Weighted Anderson clusters for the spin-1 Heisenberg orthogonal-dimer chain

Each cell n ∈ ℤ has spins aₙ, bₙ, cₙ and dₙ of length 1 (ħ = 1), and

H = Σₙ [aₙ·bₙ + aₙ·cₙ + bₙ·dₙ + cₙ·dₙ + bₙ·cₙ + dₙ·aₙ₊₁].

Bound the ground-state energy per cell, e, by sharing each coupling among its copies in a finite cluster, equally and then optimally.

Gaps come from the printed, rounded bounds.

If the translates of K add up to H, then e is at least K's lowest level. All bounds are verified and rounded outwards. On the consecutive sites a₁, b₁, c₁, d₁, a₂, b₂ (written a₁…b₂), equal shares give

K = (1/2) (a₁·b₁ + a₂·b₂) + a₁·c₁ + b₁·d₁ + c₁·d₁ + b₁·c₁ + d₁·a₂.

The lowest sectors of K begin at −6.082 for total spin 0 (15 multiplets), −5.922 for 1 (36), −5.209 for 2 (40) and −3.913 for 3 (29). So e ≥ −6.082.

The lowest multiplet has ⟨a₁·b₁⟩ = −0.78 and ⟨a₂·b₂⟩ = −1.63. To first order, moving part of a positive coupling to a copy with a higher mean raises the level. Optimizing and rounding gives

K = a₁·b₁ + a₁·c₁ + b₁·d₁ + c₁·d₁ + b₁·c₁ + d₁·a₂.

The lowest sectors of K begin at −5.871 for total spin 0, −5.871 for 1, −5.871 for 2 and −4.378 for 3. So e ≥ −5.871. These shares leave b₂ out altogether.

Matrix-product states of bond dimension χ give e ≤ −5.035 (χ = 2), −5.429 (χ = 4), −5.491 (χ = 8), −5.516 (χ = 16) and −5.518 (χ = 32 to 48). For 8 of the 14 clusters tried, picked by their results, the table has the lower bound with equal shares, that level's total spin, and the bound with optimized shares. A gap is the distance to −5.518 as a fraction of |e| ≈ 5.518.

cluster | spins | states | equal shares | total spin | gap | optimized | gap | time
a₁…a₂ | 5 | 243 | −5.871 | 1 | 6.4% | −5.871 | 6.4% | 0.01 s
a₁…b₂ | 6 | 729 | −6.082 | 0 | 10% | −5.871 | 6.4% | 0.03 s
b₁…c₂ | 6 | 729 | −5.796 | 0 | 5.0% | −5.796 | 5.0% | 0.01 s
c₁…d₂ | 6 | 729 | −6.082 | 0 | 10% | −5.871 | 6.4% | 0.03 s
d₁…a₃ | 6 | 729 | −5.644 | 2 | 2.3% | −5.644 | 2.3% | 0.01 s
c₁…a₃ | 7 | 2187 | −5.947 | 0 | 7.8% | −5.644 | 2.3% | 0.08 s
b₁…a₃ | 8 | 6561 | −6.147 | 1 | 11% | −5.644 | 2.3% | 0.1 s
a₁…a₃ | 9 | 19683 | −5.705 | 1 | 3.4% | −5.590 | 1.3% | 0.6 s

So −5.590 ≤ e ≤ −5.518. The lower bound comes from the row a₁…a₃, whose shares are listed below. The cluster c₁…d₂, which cuts a₁·c₁, b₁·d₁, b₁·c₁ on the left and d₂·a₃ on the right, leaves an optimized gap of 0.353, which is 2.8 times the 0.126 of d₁…a₃, which cuts b₁·d₁, c₁·d₁ on the left and a₃·b₃, a₃·c₃ on the right. On c₁…a₃ optimizing gains 0.303. With the rest kept equal, reweighting cₙ·dₙ alone recovers over 99.9% of the unrounded gain; dₙ·aₙ₊₁ alone, 24% (separate gains need not add up).

On a₁…a₃, the rounded shares below, listed from left to right, prove e ≥ −5.590. At the optimum, some state of the lowest level gives all copies of a term one mean. The means are uncertified.

term | copies' means at equal shares | new shares | common mean at the optimum | trial state
aₙ·bₙ | −1.49, −1.38 | 0.11, 0.89 | −1.390 | −1.389
aₙ·cₙ | −1.49, −1.38 | 0.11, 0.89 | −1.390 | −1.389
bₙ·dₙ | −1.39, −1.28 | 0.52, 0.48 | −1.380 | −1.389
cₙ·dₙ | −1.39, −1.28 | 0.52, 0.48 | −1.380 | −1.389
bₙ·cₙ | 1.00, 1.00 | 0.28, 0.72 | 1.000 | 1.000
dₙ·aₙ₊₁ | −0.97, −1.37 | 0.77, 0.23 | −1.048 | −0.963

With coupling J on dₙ·aₙ₊₁, the cluster a₁…b₂ has these rounded best shares. The upper bounds use χ ≤ 16.

J | equal-share bound | shares of aₙ·bₙ | e ≥ | e ≤
0.25 | −5.380 | 1, 0 | −5.072 | −5.033
0.5 | −5.543 | 1, 0 | −5.271 | −5.134
1.5 | −6.764 | 1, 0 | −6.595 | −6.062
2 | −7.522 | 0.875, 0.125 | −7.372 | −6.702